The mixture A₅B in a one-dimensional trap, with contact forces

Five bosons A of mass 3 and one particle B of mass 1 move in ℝ, each with p²/2m + ½mx² (ħ = ω = 1). A pair at distance r has V = 0.25δ(r) for AA and V = δ(r) for AB. E is the ground-state energy.

Bounds, including those on the pairs' levels, are rounded outwards (lower ones down, upper ones up). The gap and percentages come from the printed numbers.

The total mass is 15 + 1 = 16. Post's identity makes H − 1/2 a sum of pair terms ½wp² + ½kr² + V, with k = mm′/16 and w = (m + m′)²/(16mm′). For gδ(r) the lowest level is η√(wk), where 2Γ(¾ − η/2)/Γ(¼ − η/2) = −γ and γ = g/(w³k)^¼.
pair | number | k | w | √(wk) | γ | η | level ≥
AA | 10 | 9/16 | 1/4 | 0.37500 | 0.8165 | 0.84105 | 0.3153
AB | 5 | 3/16 | 1/3 | 0.2500 | 3.464 | 1.2222 | 0.3055
So E ≥ 0.5 + 10 × 0.3153 + 5 × 0.3055 = 5.1805.

The internal kinetic energy of A₅ can be reshared, since any normalized mix of pᵢ − P/N, pⱼ − P′/N′ and two species' relative momentum is conjugate to r, with P and P′ their total momenta. A share s from N bosons of total mass M gives like pairs w = 4s/M, and n unlike pairs √w = Σ√(s(N − 1)²/Mn) + √((M + M′)²/16MM′n). A gives 0.84 (was 15/16) to AA and 0.16 (was 1/16) to AB (10 ms to optimize).
pair | w, rounded down | √(wk) | γ | η | level ≥
AA | 0.84 × 4/15 ≥ 0.22400 | 0.3550 | 0.8866 | 0.8616 | 0.3058
AB | [√(0.16 × 16/75) + √(16/75)]² ≥ 0.41813 | 0.2800 | 2.9226 | 1.1825 | 0.3311
Now E ≥ 0.5 + 10 × 0.3058 + 5 × 0.3311 = 5.2135.

From above take exp(−½Σar²), with a = 0.39 for AA and 0.063 for AB. A pair has ⟨r²⟩ = (1/2)R and ⟨δ⟩ = 1/√(πR), where R is its resistance in a network of conductances a. Modes within A have stiffness 5 × 0.39 + 1 × 0.063 = 2.013. Energies are rounded up.
pair | R | (1/4)a(1/m + 1/m′) | (1/4)kR | ⟨V⟩ | all such pairs
AA | 2/2.013 ≈ 0.9935 | 0.0650 | 0.1398 | 0.1416 | 3.4640
AB | (4/5)/2.013 + 1/0.3150 ≈ 3.572 | 0.0210 | 0.1675 | 0.2986 | 2.4355
With the centre of mass, E ≤ 6.3995.

So 5.2135 ≤ E ≤ 6.3995. The gap 1.1860 is 41% of the trial state's Σ|⟨V⟩| = 2.91, and resharing closed 3% of Post's. Gaussians of the unrounded widths overshoot the reshared levels by totals of 0.3197 for AA and 0.8213 for AB, leaving 0.0450 for the trial state's extra kinetic energy and rounding.

Changing only AB gives:
V for AB | A's share to AB | Post | reshared | upper
−δ(r) | 0.71 | −3.822 | −0.589 | 1.424
0.5δ(r) | 0.1 | 4.958 | 4.963 | 5.588
2δ(r) | 0.24 | 5.337 | 5.421 | 7.730